Is there a gap in a qutrit chain with the moves 02 ↔ 10 and 12 ↔ 22?

Each site of an infinite chain has the states |0⟩, |1⟩, |2⟩, and H = Σhᵢ, where hᵢ acts on 2 consecutive sites as P₁ + P₂ + 2P₃, with orthogonal projectors on
P₁: 2|02⟩ − 3|10⟩
P₂: 3|12⟩ − |22⟩
P₃: the span of |11⟩, |20⟩, |21⟩
Bound Δ, the infimum of the positive spectrum over all finite defects and domain walls between zero-energy states.

All bounds are rounded outwards (lower ones down, upper ones up). The percentage width comes from the printed bounds, as does the percentage after “at least”, which is rounded down.

The moves conserve the count N(1) + N(2). Up to period 3, the repeating pattern on which no term acts is 0.

Upper bounds. H maps a finite defect in such patterns only to other shapes and positions of it, and any positive level among these is at least Δ. A search of hundreds of defects for low levels gave these examples:
- …000 11 000…, …000 102 000…, …000 22 000… and …000 12 000… form a closed class, which stays in place. On it 130H = [[350,−60,0,0], [−60,390,−60,0], [0,−60,313,−39], [0,0,−39,377]]. Here the lowest level is 2.
- …000 21 000…, …000 101 000…, …000 202 000… and …000 1002 000… form a closed class, which stays in place. On it 13H = [[39,−6,−6,0], [−6,18,0,−6], [−6,0,60,−6], [0,−6,−6,39]]. Here the lowest level is (39 − 3√65)/13 ≤ 1.140.
- …000 1 000… and …000 2 000… form a closed class, which stays in place. On it 13H = [[9,−6], [−6,30]]. Here the lowest level is (39 − 3√65)/26 ≤ 0.569740.

On 3 sites, h₁+h₂ splits the strings on which it acts into connected classes:
002 010: [[4,−6], [−6,9]]/13, eigenvalues 0, 1
011 (and 2 more with this spectrum): 2
012 022 102 110: [[117,−39,0,0], [−39,53,−60,0], [0,−60,130,−60], [0,0,−60,350]]/130, characteristic polynomial 845x⁴ − 4225x³ + 6229x² − 2957x + 144, eigenvalues 0.0548, 0.894, 1.24, 2.82
020 100 (and 1 more with this spectrum): [[30,−6], [−6,9]]/13, characteristic polynomial 13x² − 39x + 18, eigenvalues (39 − 3√65)/26, (39 + 3√65)/26
111 (and 1 more with this spectrum): 4
112 122 212 222: [[29,−3,0,0], [−3,10,0,−3], [0,0,29,−3], [0,−3,−3,2]]/10, characteristic polynomial (5x² − 15x + 1)(10x² − 40x + 31), eigenvalues (15 − √205)/10, (20 − 3√10)/10, (15 + √205)/10, (20 + 3√10)/10
120 220 (and 2 more with this spectrum): [[29,−3], [−3,21]]/10, eigenvalues 2, 3

A short certificate, checked exactly, is M = 0.93{h₁,h₂} + 0.07{h₂,h₃} + {h₁,h₃} + ΣᵢΣ_P aᵢ(P) g(P) Pᵢ ≥ 0, where h = Σg(P) P:
projector | g | a₁, a₂, a₃ | g − Σa
P₁ | 1 | 0.54, 0.18, 0.02 | 0.26
P₂ | 1 | −0.23, 0.05, 0.92 | 0.26
P₃ | 2 | 0.7, 1, 0.04 | 0.26
The anticommutators have total weight 1 at each distance up to 2, as in H², and farther terms commute and have products ≥ 0. So the translates of M add up to at most H² − 0.26H, and Δ ≥ 0.26.

Lower bounds. Let εₘ be the least nonzero level of m consecutive terms with open ends. Terms more than 1 apart commute, so their products are ≥ 0, and ‖h‖ ≤ 2. Squaring the block and adding its translates, as Knabe did, then gives Δ ≥ (mεₘ − 2)/(m − 1), which no length below makes positive. More flexibly, a semidefinite program makes Σᵢⱼhᵢhⱼ/(m − |i − j|) − γΣhᵢ/m + Y⊗1 − 1⊗Y ≥ 0 on the block, where Y acts on the excited states of m − 1 terms, within each class of strings that they connect. Over all translates Y cancels and only distant products are missing, so H² ≥ γH and Δ ≥ γ.
m | largest matrix | εₘ ≥ | in the class of | unknowns in Y | γ | seconds
2 | 4 | 0.0547 | 012 | 5 | fails (≈ −0.50) | 0.02
3 | 8 | 0.0547 | 0012 | 41 | 0.319 | 0.1
4 | 16 | 0.0547 | 00012 | 193 | 0.454 | 0.3
5 | 32 | 0.0547 | 000012 | 899 | 0.569739 | 0.8
6 | 64 | 0.0547 | 0000012 | – | not run | 0.2
7 | 128 | 0.0547 | 00000012 | – | not run | 0.3
8 | 256 | 0.0547 | 000000012 | – | not run | 1

What mattered at m = 5. Each version of that inequality is limited by a worst block state (uncertified), whose products at distance 0, 1, … add up to about the best γ, in units of its energy. With Y = 0 it has ≈0, ≈0, ≈0, 40, 60% of its energy on successive terms, whereas Y forces equal shares.
version | % of its energy in the leading parts of h | products by distance | γ
Y = 0 | P₁: 74, P₃: 26, the rest: <1 | 1.258, −1.500, ≈0, ≈0, ≈0 | none
no products beyond distance 1 | P₂: 65, P₃: 35 | 1.348, −1.171 | 0.176
full | P₁: 77, P₃: 23 | 1.231, −0.662, ≈0, ≈0, ≈0 | 0.569739

So 0.569739 ≤ Δ ≤ 0.569740, a width of under 0.001% of the upper bound. The level ε₈ ≤ 0.0548, with ≈0, ≈0, ≈0, ≈0, ≈0, ≈0, 38, 62% of its energy on successive terms, lies at least 90% below Δ: the ends put it inside the bulk gap.